Spectral gap of a quantum graph with seven vertices and 14 wires

The wires are AB, AF, BD, CE of length 1; AD, BC, CG, DF of length 2; AE, BE, CD, DE, EG, FG of length 3. The Hamiltonian is −d²/dx², with ψ continuous and outgoing slopes that add up to zero at each vertex, so λ₁ = 0. Bound the gap λ₂. How far does it rise when two vertices are merged?

Bounds are rounded outwards (lower ones down, upper ones up). Percentages and ratios come from the printed bounds.

No single cut disconnects the graph, so rearrangement compares it with a ring of the same length 30: λ₂ ≥ π²/225 ≥ 0.0438.

From above, take ψ linear on each wire, with A = −5, B = −4, C = 3, D = −5, E = 2, F = −3, G = 11.

wire | ℓ | ∫ψ′² | ∫ψ | ∫ψ²
AB | 1 | 1 | −9/2 | 61/3
AD | 2 | 0 | −10 | 50
AE | 3 | 49/3 | −9/2 | 19
AF | 1 | 4 | −4 | 49/3
BC | 2 | 49/2 | −1 | 26/3
BD | 1 | 1 | −9/2 | 61/3
BE | 3 | 12 | −3 | 12
CD | 3 | 64/3 | −3 | 19
CE | 1 | 1 | 5/2 | 19/3
CG | 2 | 32 | 14 | 326/3
DE | 3 | 49/3 | −9/2 | 19
DF | 2 | 2 | −8 | 98/3
EG | 3 | 27 | 39/2 | 147
FG | 3 | 196/3 | 12 | 97
all | 30 | 1343/6 | 1 | 1729/3

With its mean removed, λ₂ ≤ (1343/6)/(1729/3 − 1²/30) = 395/1017 ≤ 0.3884.

On all such functions, ∫ψ′² − 0.36∫ψ² has the diagonal (1.993, 1.993, 1.373, 1.347, 0.7733, 1.113, 0.2067) and the off-diagonals −1.06 for ℓ = 1, −0.62 for ℓ = 2 and −0.5133 for ℓ = 3. Of its pivots 1.99, 1.43, 1.10, −1.32, 4.58, 0.778, 0.128, one is negative, so these functions' gap exceeds 0.36. The rest of a general ψ vanishes at the vertices, adds its energy without a cross term, and costs at least π²/9. By Cauchy–Schwarz, 1/λ₂ ≤ 1/0.36 + 9/π², so λ₂ ≥ 0.2710. Dividing the wires into equal elements, the same two arguments give:

length | nodes | lower | upper | width/upper | time
1 | 23 | 0.325 | 0.337 | 3.6% | 2 ms
1/2 | 53 | 0.3274 | 0.3302 | 0.85% | 3 ms
1/4 | 113 | 0.32779 | 0.32848 | 0.21% | 7 ms
1/8 | 233 | 0.32788 | 0.32806 | 0.055% | 30 ms

On a wire of length ℓ, a solution of energy k² is fixed by its end values, which allows an exact count. The number of levels below k² is Σ⌊kℓ/π⌋ plus the number of negative Gaussian pivots of the vertex matrix with diagonal Σ cot kℓ and off-diagonals −1/sin kℓ.

Here every kℓ is below π, so only the pivots count.

k | pivots, A to G | count
0.57264 | 3.41, 2.41, 1.81, −3.16, 7.12, 1.14, 2.4×10⁻⁵ | 1
0.57265 | 3.41, 2.41, 1.81, −3.16, 7.12, 1.14, −0.00010 | 2

The count alone gives 0.327916 ≤ λ₂ ≤ 0.327929, and its lower bound is 7.5 times the first one.

Merging is one constraint, so the new gap lies between λ₂ and λ₃. The same count gives λ₃ ≤ 0.4212, and is repeated for seven of the 21 pairs, starting where the trial ψ differs most.

merged | trial ψ at its vertices | new λ₂ ≥ | new λ₂ ≤ | change of midpoint
A with G | −5, 11 | 0.41883 | 0.41884 | +28%
F with G | −3, 11 | 0.38950 | 0.38951 | +19%
C with D | 3, −5 | 0.36344 | 0.36345 | +11%
B with C | −4, 3 | 0.36479 | 0.36480 | +11%
C with F | 3, −3 | 0.33112 | 0.33113 | +0.98%
D with F | −5, −3 | 0.33905 | 0.33906 | +3.4%
B with F | −4, −3 | 0.33301 | 0.33302 | +1.6%

Among these, the largest rise is 28%, for A with G.